# Aronszajn's intermediate Hamiltonians, which keep a few squares of a positive perturbation: one O–H σ bond and two lone pairs of glycolic acid

Glycolic acid (C₂H₄O₃, SMILES OCC(=O)O, with its heavy atoms numbered from the left). Bond lengths in Å: O1–H6 0.97. We keep 6 electrons in 4 localized RHF/6-31G orbitals, and freeze the other 34. Filled in the mean field: 1 = σ(O1–H6), 2 = sp(O1), 3 = p(O1). Empty: 4 = σ*(O1–H6). The exchange integrals (pq|pq) listed below are rounded up, to keep the repulsion positive.

H = Σ h_pq E_pq + ½ Σ (pq|rs) (E_pq E_rs − δ_qr E_ps), where E_pq = a†_p↑ a_q↑ + a†_p↓ a_q↓. It is defined by these rounded integrals, in units of 5 millihartree, with h_pq = h_qp and (pq|rs) = (qp|rs) = (rs|pq). Any others are zero.
h11 = −840, h22 = −821, h33 = −768, h44 = −547, h12 = −63, h14 = −140, h24 = −8
(11|11) = 168, (11|22) = 117, (11|33) = 130, (11|44) = 142, (22|22) = 178, (22|33) = 142, (22|44) = 104, (33|33) = 153, (33|44) = 109, (44|44) = 136
(12|12) = 7, (13|13) = 13, (14|14) = 37, (23|23) = 19, (24|24) = 8, (34|34) = 5
(11|12) = 6, (11|14) = 19, (11|24) = 10, (22|12) = 5, (22|14) = 33, (22|24) = −5, (33|12) = 6, (33|14) = 33, (44|12) = 3, (44|14) = 2, (44|24) = 9
(12|14) = 5, (12|24) = 5, (13|23) = 8, (13|34) = 6, (14|24) = −2, (23|34) = 3

Proved bounds are rounded outwards, and the gaps between them come from the printed numbers. Means, estimates and other approximate numbers below are rounded one at a time, so a list of them can miss its exact total in the last digit, and one that shows as zero may just be small.

Let E be the lowest energy of 6 electrons in a singlet. The plan is to write H = B + V, where B's spectrum is known and V is positive, and then to keep just enough of V. We use the whole space to decide what to keep. But the proof needs V's action on only a few states, so it also works when there are infinitely many, provided that B has only finitely many levels, and no continuum, below E. Write n1 = E_11, T12 = E_12 + E_21 and so on.

## A trial state

H is small enough to diagonalize numerically, so we use the ground state and its energy to choose a short trial state, allowing up to nine configurations and 30 determinants in all. For an upper bound, mix these configurations, where |↑↓22⟩ means a†_1↑ a†_2↓ a†_3↑ a†_3↓ a†_4↑ a†_4↓ acting on the vacuum, and so on:
φ1 = |2220⟩
φ2 = |0222⟩
φ3 = |↑↓22⟩ − |↓↑22⟩
φ4 = |2022⟩
φ5 = |2202⟩
The determinant |2220⟩ has the energy −2·840 − 2·821 − 2·768 + 168 + 178 + 153 + 4·117 + 4·130 + 4·142 − 2·7 − 2·13 − 2·19 = −2881. By the Slater–Condon rules, the lower triangle of ⟨φi|H + 2881|φj⟩ is
φ1: 0
φ2: 37, 432
φ3: 4, −92, 776
φ4: 8, 7, −90, 442
φ5: 5, 13, −16, 19, 295
Take ψ = 100 φ1 − 9 φ2 − 2 φ3 − 2 φ4 − φ5. Then ⟨ψ|H + 2881|ψ⟩ = −35775 and ⟨ψ|ψ⟩ = 10094, so E ≤ −2881 − 35775/10094 ≤ −2884.54.

## Choosing the solvable part

Taking V to be the whole repulsion would leave a lowest energy of about −4972, which is far too low. So put only the repulsion of the density's fluctuation into V. That is ½ Σ (pq|rs) δE_pq δE_rs, with each δE measured from its mean in φ1, and an exact Cholesky factorization shows that it is a sum of squares. What it leaves of H is
−2554 − 122.5 n1 − 53 n2 − 13 n3 + 70 n4 − 37.5 T12 + 14 T14 − 4 T24
Squaring a_p ± a_q and its adjoint bounds each ±T_pq by n_p + n_q, by 4 − n_p − n_q, and so by 2. Use the first if φ1 has fewer than two electrons in p and q, the second if it has more, and otherwise 2. Putting those squares into V too leaves
B = −2740 − 85 n1 − 15.5 n2 − 13 n3 + 70 n4

From here on, measure energies from −2881, so that the upper bound from ψ is −3.54. With the occupations written in a row, the lowest of B's 10 singlet levels are
−86 for 2220, −3 for 2211, −0.5 for 2121, 69 for 1221
Each square that we keep will have rank one, so adding it to B can lift only one level past a given energy. So a tight bound needs a square for each level of B below E. If no level lies between E and the energy of ψ, that is one square.

## Keeping one square

Since V = H − B is positive, the Cauchy–Schwarz inequality gives V ≥ V|ψ⟩⟨ψ|V/⟨ψ|V|ψ⟩. More generally, for several states u,
V ≥ Σ V|u_j⟩ (S⁻¹)_jk ⟨u_k|V, with S_jk = ⟨u_j|V|u_k⟩,
because the difference is (1 − R)† V (1 − R), for R = Σ |u_j⟩ (S⁻¹)_jk ⟨u_k|V. Call B plus the right-hand side H′. It acts on each u just as H does, so it is best to start with a good trial state.
For the normalized ψ, V has a mean of about 79.7, and Vψ has a length of about 84.5, with 94% of its weight on 2220 and 5.5% on 0222, leaving out any smaller parts.

The lowest levels of H′ are now about −4.68, −3.00 and 0.61. In its lowest state, the part of V that has been left out has a mean of about 34.54.

## The second square

Let w be the lowest state of H′, normalized, and V′ the part of V that is left out. Adding a state χ to the u raises the energy of w by ⟨χ|V′|w⟩²/⟨χ|V′|χ⟩, but the lowest level can't rise past the present second one. For each new square, we evaluate that formula for every configuration of up to six determinants that the u don't already span. The leading candidates are those in the top three, either by that formula or by their weight in w. Here are the leading candidates out of 10 configurations, with computed values.

|2220⟩: weight 0.793 in w, raises its energy by 0.11, new lowest level −4.63
|2↑2↓⟩ − |2↓2↑⟩: weight 0.199 in w, raises its energy by 34.40, new lowest level −3.68
|↑22↓⟩ − |↓22↑⟩: weight 0.001 in w, raises its energy by 1.09, new lowest level −4.47
|↑↓22⟩ − |↓↑22⟩: weight 0.000 in w, raises its energy by 1.27, new lowest level −4.33
|0222⟩: weight 0.006 in w, raises its energy by 0.02, new lowest level −4.67

Take χ1 = |2↑2↓⟩ − |2↓2↑⟩. For the normalized χ1, V has a mean of about 176.5, and Vχ1 has a length of about 185.8, with 90% of its weight on 2121, 4.9% on 1221 and 3.8% on 1122, leaving out any smaller parts.

The lowest levels of H′ are now about −3.68, −3.00 and 63.27. In its lowest state, the part of V that has been left out has a mean of about 0.24.
The lowest level is now within about 12% of the upper bound, which is our rule for stopping.

## Proving the bound

Completing squares in two different orders shows that the number of levels of H′ below L is the number of levels of B below L, less the number of negative eigenvalues of the Weinstein–Aronszajn matrix
W_jk = S_jk + ⟨u_j|V (B − L)⁻¹ V|u_k⟩.
Take L = −3.68, which has one level of B below it. With the states as written, and not normalized, the lower triangle of W is about
ψ: 13596.9
χ1: −16509.3, 20016.7
Gaussian elimination in exact arithmetic, on the unrounded matrix, gives pivots of about 13597 and −29, of which one is negative. So H′ has no level below L, and E ≥ −2881 − 3.68 = −2884.68.

## Result

So −2884.68 ≤ E ≤ −2884.54 is proved for this Hamiltonian. The window is 0.14 wide (about 0.70 millihartree), against the 3.54 by which the upper bound lies below the mean-field determinant. Diagonalizing in floating point gives E ≈ −2884.60, which isn't part of the proof.

# The same method for one C–O π bond and two lone pairs of isocyanic acid with its N–C bond stretched to 2.30 Å

Isocyanic acid (CHNO, SMILES N=C=O), with its N–C bond stretched from 1.19 to 2.30 Å. Bond lengths in Å: C–O 1.15. We keep 6 electrons in 4 localized RHF/6-31G* orbitals, and freeze the other 16. Filled in the mean field: 1 = π(C–O), 2 = sp(N), 3 = p(N). Empty: 4 = π*(C–O). The exchange integrals (pq|pq) listed below are rounded up, to keep the repulsion positive.

H = Σ h_pq E_pq + ½ Σ (pq|rs) (E_pq E_rs − δ_qr E_ps), where E_pq = a†_p↑ a_q↑ + a†_p↓ a_q↓. It is defined by these rounded integrals, in units of 10 millihartree, with h_pq = h_qp and (pq|rs) = (qp|rs) = (rs|pq). Any others are zero.
h11 = −195, h22 = −302, h33 = −257, h44 = −156, h34 = 6
(11|11) = 65, (11|22) = 18, (11|33) = 16, (11|44) = 52, (22|22) = 76, (22|33) = 63, (22|44) = 23, (33|33) = 66, (33|44) = 21, (44|44) = 57
(13|13) = 1, (14|14) = 14, (23|23) = 11, (24|24) = 1, (34|34) = 1
(11|13) = −1, (11|14) = −11, (11|34) = 2, (22|14) = 3, (22|34) = −3, (33|14) = 3, (33|34) = −3, (44|14) = 3, (44|34) = 2
(13|14) = 1, (23|24) = −1

Let E be the lowest energy of 6 electrons in a singlet.

## A trial state

H is small enough to diagonalize numerically, so we use the ground state and its energy to choose a short trial state, allowing up to nine configurations and 30 determinants in all. For an upper bound, mix these configurations, where |22↑↓⟩ means a†_1↑ a†_1↓ a†_2↑ a†_2↓ a†_3↑ a†_4↓ acting on the vacuum, and so on:
φ1 = |2220⟩
φ2 = |0222⟩
φ3 = |22↑↓⟩ − |22↓↑⟩
φ4 = |↑22↓⟩ − |↓22↑⟩
The determinant |2220⟩ has the energy −2·195 − 2·302 − 2·257 + 65 + 76 + 66 + 4·18 + 4·16 + 4·63 − 2·1 − 2·11 = −937. By the Slater–Condon rules, the lower triangle of ⟨φi|H + 937|φj⟩ is
φ1: 0
φ2: 14, 108
φ3: 2, −2, 92
φ4: 2, 30, 2, 118
Take ψ = 100 φ1 − 13 φ2 − 2 φ3 + 2 φ4. Then ⟨ψ|H + 937|ψ⟩ = −18988 and ⟨ψ|ψ⟩ = 10185, so E ≤ −937 − 18988/10185 ≤ −938.86.

## Choosing the solvable part

Taking V to be the whole repulsion would leave a lowest energy of about −1509, which is far too low. So put only the repulsion of the density's fluctuation into V. That is ½ Σ (pq|rs) δE_pq δE_rs, with each δE measured from its mean in φ1, and an exact Cholesky factorization shows that it is a sum of squares. What it leaves of H is
−802 − 37 n1 − 32 n2 − 6.5 n3 − 0.5 n4 − 1.5 T13 − 6 T14 − 1.5 T34
Squaring a_p ± a_q and its adjoint bounds each ±T_pq by n_p + n_q, by 4 − n_p − n_q, and so by 2. Use the first if φ1 has fewer than two electrons in p and q, the second if it has more, and otherwise 2. Putting those squares into V too leaves
B = −823 − 35.5 n1 − 32 n2 − 5 n3 − 0.5 n4

From here on, measure energies from −937, so that the upper bound from ψ is −1.86. With the occupations written in a row, the lowest of B's 10 singlet levels are
−31 for 2220, −26.5 for 2211, −22 for 2202, 0.5 for 2121, 4 for 1221, 5 for 2112
Each square that we keep will have rank one, so adding it to B can lift only one level past a given energy. So a tight bound needs a square for each level of B below E. If no level lies between E and the energy of ψ, that is three squares.

## Keeping one square

For the normalized ψ, V has a mean of about 27.9, and Vψ has a length of about 29.5, with 96% of its weight on 2220 and 3.6% on 0222, leaving out any smaller parts.

The lowest levels of H′ are now about −26.50, −22.01 and −1.89. In its lowest state, the part of V that has been left out has a mean of about 72.53.

## The second square

Here are the leading candidates out of 10 configurations, with computed values.

|2220⟩: weight 0.000 in w, raises its energy by 3.22, new lowest level −24.92
|22↑↓⟩ − |22↓↑⟩: weight 1.000 in w, raises its energy by 72.53, new lowest level −22.07
|2202⟩: weight 0.000 in w, raises its energy by 0.37, new lowest level −26.49

Take χ1 = |22↑↓⟩ − |22↓↑⟩. For the normalized χ1, V has a mean of about 72.5, and Vχ1 has a length of about 73.0, with 99% of its weight on 2211, leaving out any smaller parts.

The lowest levels of H′ are now about −22.07, −1.90 and 0.50. In its lowest state, the part of V that has been left out has a mean of about 188.88.

## The third square

|2220⟩: weight 0.001 in w, raises its energy by 0.01, new lowest level −22.07
|2202⟩: weight 0.984 in w, raises its energy by 188.88, new lowest level −1.91
|2022⟩: weight 0.000 in w, raises its energy by 0.58, new lowest level −21.95
|↑2↓2⟩ − |↓2↑2⟩: weight 0.000 in w, raises its energy by 0.02, new lowest level −22.07
|0222⟩: weight 0.000 in w, raises its energy by 0.01, new lowest level −22.07

Take χ2 = |2202⟩. For the normalized χ2, V has a mean of about 193.0, and Vχ2 has a length of about 193.5, with 99% of its weight on 2202, leaving out any smaller parts.

The lowest levels of H′ are now about −1.91, 0.50 and 4.00. In its lowest state, the part of V that has been left out has a mean of about 0.35.
The lowest level is now within about 12% of the upper bound, which is our rule for stopping.

## Proving the bound

Take L = −1.92, which has three levels of B below it. With the states as written, and not normalized, the lower triangle of W is about
ψ: −287
χ1: −139, −289
χ2: −584, −138, −1661
Gaussian elimination in exact arithmetic, on the unrounded matrix, gives pivots of about −287, −222 and −380, of which three are negative. So H′ has no level below L, and E ≥ −937 − 1.92 = −938.92.

## Result

So −938.92 ≤ E ≤ −938.86 is proved for this Hamiltonian. The window is 0.06 wide (about 0.60 millihartree), against the 1.86 by which the upper bound lies below the mean-field determinant. Diagonalizing in floating point gives E ≈ −938.87, which isn't part of the proof.

# The same method for 4 electrons in 4 orbitals of thioformamide with its H4–N–C–S dihedral at 30°

Thioformamide (CH₃NS, SMILES NC=S), turned about its N–C bond so that the dihedral H4–N–C–S is 30° (from 0°). Bond lengths in Å: N–C 1.34; C–S 1.63. We keep 4 electrons in 4 localized RHF/def2-SVP orbitals, and freeze the other 28. Filled in the mean field: 1 = σ(N–C), 2 = π(C–S). Empty: 3 = π*(N–C–S), 4 = σ*(N–C). The exchange integrals (pq|pq) listed below are rounded up, to keep the repulsion positive.

H = Σ h_pq E_pq + ½ Σ (pq|rs) (E_pq E_rs − δ_qr E_ps), where E_pq = a†_p↑ a_q↑ + a†_p↓ a_q↓. It is defined by these rounded integrals, in units of 5 millihartree, with h_pq = h_qp and (pq|rs) = (qp|rs) = (rs|pq). Any others are zero.
h11 = −483, h22 = −278, h33 = −274, h44 = −230, h12 = −1, h14 = 7, h23 = 37, h24 = 1, h34 = 1
(11|11) = 163, (11|22) = 60, (11|33) = 91, (11|44) = 143, (22|22) = 83, (22|33) = 74, (22|44) = 63, (33|33) = 93, (33|44) = 94, (44|44) = 138
(12|12) = 2, (13|13) = 4, (14|14) = 33, (23|23) = 19, (24|24) = 2, (34|34) = 7
(11|14) = 10, (11|23) = −22, (22|14) = −9, (22|23) = 5, (33|14) = −11, (33|23) = −15, (44|14) = 4, (44|23) = −23
(12|13) = −2, (12|24) = −1, (12|34) = 2, (13|24) = 2, (13|34) = −3, (14|23) = 5, (24|34) = −3

Let E be the lowest energy of 4 electrons in a singlet.

## A trial state

H is small enough to diagonalize numerically, so we use the ground state and its energy to choose a short trial state, allowing up to nine configurations and 30 determinants in all. For an upper bound, mix these configurations, where |2↑↓0⟩ means a†_1↑ a†_1↓ a†_2↑ a†_3↓ acting on the vacuum, and so on:
φ1 = |2200⟩
φ2 = |2020⟩
φ3 = |0202⟩
φ4 = |2↑↓0⟩ − |2↓↑0⟩
φ5 = |↑↑↓↓⟩ − 2|↑↓↑↓⟩ + |↑↓↓↑⟩ + |↓↑↑↓⟩ − 2|↓↑↓↑⟩ + |↓↓↑↑⟩
φ6 = |0022⟩
The determinant |2200⟩ has the energy −2·483 − 2·278 + 163 + 83 + 4·60 − 2·2 = −1040. By the Slater–Condon rules, the lower triangle of ⟨φi|H + 1040|φj⟩ is
φ1: 0
φ2: 19, 138
φ3: 33, 0, 493
φ4: 0, −40, 0, 148
φ5: 30, 18, 18, −12, 3894
φ6: 0, 33, 19, 0, 30, 625
Take ψ = 200 φ1 − 29 φ2 − 13 φ3 − 7 φ4 − φ5 + 2 φ6. Then ⟨ψ|H + 1040|ψ⟩ = −210811 and ⟨ψ|ψ⟩ = 41124, so E ≤ −1040 − 210811/41124 ≤ −1045.12.

## Choosing the solvable part

Taking V to be the whole repulsion would leave a lowest energy of about −1592, which is far too low. So put only the repulsion of the density's fluctuation into V. That is ½ Σ (pq|rs) δE_pq δE_rs, with each δE measured from its mean in φ1, and an exact Cholesky factorization shows that it is a sum of squares. What it leaves of H is
−732 − 138 n1 − 45 n2 − 5.5 n3 + 92 n4 − T12 + 4 T14 + 10.5 T23 + T24 + T34
Squaring a_p ± a_q and its adjoint bounds each ±T_pq by n_p + n_q, by 4 − n_p − n_q, and so by 2. Use the first if φ1 has fewer than two electrons in p and q, the second if it has more, and otherwise 2. Putting those squares into V too leaves
B = −767 − 137 n1 − 44 n2 − 6.5 n3 + 91 n4

From here on, measure energies from −1040, so that the upper bound from ψ is −5.12. With the occupations written in a row, the lowest of B's 20 singlet levels are
−89 for 2200, −51.5 for 2110, −14 for 2020, 41.5 for 1210, 46 for 2101, 79 for 1120
Each square that we keep will have rank one, so adding it to B can lift only one level past a given energy. So a tight bound needs a square for each level of B below E. If no level lies between E and the energy of ψ, that is three squares.

## Keeping one square

For the normalized ψ, V has a mean of about 80.2, and Vψ has a length of about 86.8, with 91% of its weight on 2200 and 8.0% on 0202, leaving out any smaller parts.

The lowest levels of H′ are now about −51.54, −14.20 and −5.26. In its lowest state, the part of V that has been left out has a mean of about 125.36.

## The second square

Here are the leading candidates out of 20 configurations, with computed values.

|2200⟩: weight 0.002 in w, raises its energy by 1.44, new lowest level −51.21
|2↑↓0⟩ − |2↓↑0⟩: weight 0.998 in w, raises its energy by 125.35, new lowest level −16.73
|2020⟩: weight 0.000 in w, raises its energy by 4.89, new lowest level −50.61
|0202⟩: weight 0.000 in w, raises its energy by 0.01, new lowest level −51.54
|0↑↓2⟩ − |0↓↑2⟩: weight 0.000 in w, raises its energy by 6.83, new lowest level −46.56

Take χ1 = |2↑↓0⟩ − |2↓↑0⟩. For the normalized χ1, V has a mean of about 125.5, and Vχ1 has a length of about 133.4, with 88% of its weight on 2110, 6.1% on 0112 and 4.5% on 2020, leaving out any smaller parts.

The lowest levels of H′ are now about −16.73, −5.27 and 41.48. In its lowest state, the part of V that has been left out has a mean of about 135.38.

## The third square

|2200⟩: weight 0.024 in w, raises its energy by 114.82, new lowest level −5.27
|2020⟩: weight 0.888 in w, raises its energy by 135.36, new lowest level −5.27
|0202⟩: weight 0.000 in w, raises its energy by 0.00, new lowest level −16.73
|0022⟩: weight 0.000 in w, raises its energy by 5.58, new lowest level −12.83

Take χ2 = |2020⟩. For the normalized χ2, V has a mean of about 152.0, and Vχ2 has a length of about 159.7, with 91% of its weight on 2020, 4.3% on 0022 and 3.1% on 2110, leaving out any smaller parts.

The lowest levels of H′ are now about −5.27, 41.46 and 45.99. In its lowest state, the part of V that has been left out has a mean of about 0.18.
The lowest level is now within about 12% of the upper bound, which is our rule for stopping.

## Proving the bound

Take L = −5.27, which has three levels of B below it. With the states as written, and not normalized, the lower triangle of W is about
ψ: −335
χ1: −322, −606
χ2: 502, 765, −2513
Gaussian elimination in exact arithmetic, on the unrounded matrix, gives pivots of about −335, −298 and −1492, of which three are negative. So H′ has no level below L, and E ≥ −1040 − 5.27 = −1045.27.

## Result

So −1045.27 ≤ E ≤ −1045.12 is proved for this Hamiltonian. The window is 0.15 wide (about 0.75 millihartree), against the 5.12 by which the upper bound lies below the mean-field determinant. Diagonalizing in floating point gives E ≈ −1045.19, which isn't part of the proof.

# The same method for one C–N π bond and two unpaired electrons of triplet cyanocarbene with its C2–C3 bond stretched to 1.80 Å

Triplet cyanocarbene (C₂HN, SMILES N#C[CH], with its heavy atoms numbered from the left), with its C2–C3 bond stretched from 1.27 to 1.80 Å. It lies along z. Bond lengths in Å: N–C2 1.20. We keep 4 electrons in 4 localized ROHF/cc-pVDZ orbitals of the triplet, and freeze the other 16. Filled in the mean field: 1 = πy(N–C2). Half filled: 2 = px(C3), 3 = py(C3). Empty: 4 = πy*(N–C2). The exchange integrals (pq|pq) listed below are rounded up, to keep the repulsion positive.

H = Σ h_pq E_pq + ½ Σ (pq|rs) (E_pq E_rs − δ_qr E_ps), where E_pq = a†_p↑ a_q↑ + a†_p↓ a_q↓. It is defined by these rounded integrals, in units of 5 millihartree, with h_pq = h_qp and (pq|rs) = (qp|rs) = (rs|pq). Any others are zero.
h11 = −288, h22 = −271, h33 = −270, h44 = −217, h13 = −6, h14 = 9, h34 = 2
(11|11) = 104, (11|22) = 43, (11|33) = 44, (11|44) = 103, (22|22) = 110, (22|33) = 99, (22|44) = 48, (33|33) = 110, (33|44) = 49, (44|44) = 109
(13|13) = 3, (14|14) = 31, (23|23) = 6, (24|24) = 1, (34|34) = 4
(11|13) = −7, (11|14) = 6, (11|34) = −8, (22|13) = 6, (22|14) = −7, (22|34) = 9, (33|13) = 7, (33|14) = −7, (33|34) = 11, (44|13) = −6, (44|14) = 3, (44|34) = −8
(13|14) = −5, (13|34) = 2, (14|34) = −4, (23|24) = 1

Let E be the lowest energy of 4 electrons in a triplet.

## A trial state

H is small enough to diagonalize numerically, so we use the ground state and its energy to choose a short trial state, allowing up to nine configurations and 30 determinants in all. For an upper bound, mix these configurations, where |2↑↑0⟩ means a†_1↑ a†_1↓ a†_2↑ a†_3↑ acting on the vacuum, and so on:
φ1 = |2↑↑0⟩
φ2 = |0↑↑2⟩
φ3 = |0↑2↑⟩
φ4 = |↑↑02⟩
φ5 = |↑↑↑↓⟩ − 2|↑↑↓↑⟩ + |↓↑↑↑⟩
The determinant |2↑↑0⟩ has the energy −2·288 − 271 − 270 + 104 + 2·43 + 2·44 + 99 − 3 − 6 = −749. By the Slater–Condon rules, the lower triangle of ⟨φi|H + 749|φj⟩ is
φ1: 0
φ2: 31, 165
φ3: 5, −14, 164
φ4: −4, 8, 2, 178
φ5: 6, −6, 15, −16, 352
Take ψ = 100 φ1 − 19 φ2 − 4 φ3 + 3 φ4 − 2 φ5. Then ⟨ψ|H + 749|ψ⟩ = −64513 and ⟨ψ|ψ⟩ = 10410, so E ≤ −749 − 64513/10410 ≤ −755.19.

## Choosing the solvable part

Taking V to be the whole repulsion would leave a lowest energy of about −1121, which is far too low. So put only the repulsion of the density's fluctuation into V. That is ½ Σ (pq|rs) δE_pq δE_rs, with each δE measured from its mean in φ1, and an exact Cholesky factorization shows that it is a sum of squares. What it leaves of H is
−591 − 62 n1 − 34.5 n2 − 34.5 n3 + 13.5 n4 − 5 T13 + 1.5 T14 + 6.5 T34
Squaring a_p ± a_q and its adjoint bounds each ±T_pq by n_p + n_q, by 4 − n_p − n_q, and so by 2. Use the first if φ1 has fewer than two electrons in p and q, the second if it has more, and otherwise 2. Putting those squares into V too leaves
B = −614 − 57 n1 − 34.5 n2 − 36 n3 + 7 n4

From here on, measure energies from −749, so that the upper bound from ψ is −6.19. With the occupations written in a row, the lowest of B's 15 triplet levels are
−49.5 for 2110, −28.5 for 1120, −27 for 1210, −8 for 2011, −6.5 for 2101, 13 for 1021, 14.5 for 1111 (three states), 16 for 1201
Each square that we keep will have rank one, so adding it to B can lift only one level past a given energy. So a tight bound needs a square for each level of B below E. If no level lies between E and the energy of ψ, that is five squares.

## Keeping one square

For the normalized ψ, V has a mean of about 38.5, and Vψ has a length of about 45.1, with 88% of its weight on 2110 and 11% on 0112, leaving out any smaller parts.

The lowest levels of H′ are now about −28.51, −27.00 and −8.00. In its lowest state, the part of V that has been left out has a mean of about 108.41.

## The second square

Here are the leading candidates out of 15 configurations, with computed values.

|2↑↑0⟩: weight 0.001 in w, raises its energy by 0.27, new lowest level −28.35
|↑↑20⟩: weight 0.999 in w, raises its energy by 108.41, new lowest level −27.00
2|↑↑↓↑⟩ − |↑↓↑↑⟩ − |↓↑↑↑⟩: weight 0.000 in w, raises its energy by 5.26, new lowest level −27.00
3|↑↑↑↓⟩ − |↑↑↓↑⟩ − |↑↓↑↑⟩ − |↓↑↑↑⟩: weight 0.000 in w, raises its energy by 3.37, new lowest level −27.42
|0↑↑2⟩: weight 0.000 in w, raises its energy by 0.14, new lowest level −28.43

Take χ1 = |↑↑20⟩. For the normalized χ1, V has a mean of about 108.5, and Vχ1 has a length of about 112.0, with 94% of its weight on 1120, 4.4% on 1111 and 1.6% on 0121, leaving out any smaller parts.

The lowest levels of H′ are now about −27.00, −8.00 and −7.31. In its lowest state, the part of V that has been left out has a mean of about 105.00.

## The third square

|2↑↑0⟩: weight 0.000 in w, raises its energy by 0.00, new lowest level −27.00
|2↑0↑⟩: weight 0.000 in w, raises its energy by 0.00, new lowest level −27.00
|↑2↑0⟩: weight 1.000 in w, raises its energy by 105.00, new lowest level −8.00
|↑20↑⟩: weight 0.000 in w, raises its energy by 5.22, new lowest level −24.66
|02↑↑⟩: weight 0.000 in w, raises its energy by 1.57, new lowest level −26.47

Take χ2 = |↑2↑0⟩. For the normalized χ2, V has a mean of about 105.0, and Vχ2 has a length of about 107.1, with 96% of its weight on 1210, 2.2% on 1201 and 1.7% on 0211, leaving out any smaller parts.

The lowest levels of H′ are now about −8.00, −7.31 and −5.45. In its lowest state, the part of V that has been left out has a mean of about 103.00.

## The fourth square

|2↑↑0⟩: weight 0.000 in w, raises its energy by 0.00, new lowest level −8.00
|2↑0↑⟩: weight 0.000 in w, raises its energy by 0.00, new lowest level −8.00
|20↑↑⟩: weight 1.000 in w, raises its energy by 103.00, new lowest level −7.31
|↑02↑⟩: weight 0.000 in w, raises its energy by 2.77, new lowest level −7.31
|↑0↑2⟩: weight 0.000 in w, raises its energy by 1.01, new lowest level −7.65

Take χ3 = |20↑↑⟩. For the normalized χ3, V has a mean of about 103.0, and Vχ3 has a length of about 104.3, with 98% of its weight on 2011, leaving out any smaller parts.

The lowest levels of H′ are now about −7.31, −5.45 and 11.47. In its lowest state, the part of V that has been left out has a mean of about 57.39.

## The fifth square

|2↑↑0⟩: weight 0.424 in w, raises its energy by 0.01, new lowest level −7.30
|2↑0↑⟩: weight 0.560 in w, raises its energy by 57.30, new lowest level −6.29
2|↑↑↓↑⟩ − |↑↓↑↑⟩ − |↓↑↑↑⟩: weight 0.000 in w, raises its energy by 1.82, new lowest level −6.96
|↑↑02⟩: weight 0.000 in w, raises its energy by 0.48, new lowest level −7.16
|0↑↑2⟩: weight 0.013 in w, raises its energy by 0.30, new lowest level −7.16

Take χ4 = |2↑0↑⟩. For the normalized χ4, V has a mean of about 103.5, and Vχ4 has a length of about 105.5, with 96% of its weight on 2101 and 2.4% on 1111, leaving out any smaller parts.

The lowest levels of H′ are now about −6.29, 10.98 and 12.64. In its lowest state, the part of V that has been left out has a mean of about 0.25.
The lowest level is now within about 12% of the upper bound, which is our rule for stopping.

## Proving the bound

Take L = −6.29, which has five levels of B below it. With the states as written, and not normalized, the lower triangle of W is about
ψ: −44447
χ1: 1268, −409
χ2: 0, 0, −411
χ3: 0, 0, −0.445, −6092
χ4: 47393, −1008, 0, 0, −50892
Gaussian elimination in exact arithmetic, on the unrounded matrix, gives pivots of about −44447, −373, −411, −6092 and −41, of which five are negative. So H′ has no level below L, and E ≥ −749 − 6.29 = −755.29.

## Result

So −755.29 ≤ E ≤ −755.19 is proved for this Hamiltonian. The window is 0.10 wide (about 0.50 millihartree), against the 6.19 by which the upper bound lies below the mean-field determinant. Diagonalizing in floating point gives E ≈ −755.23, which isn't part of the proof.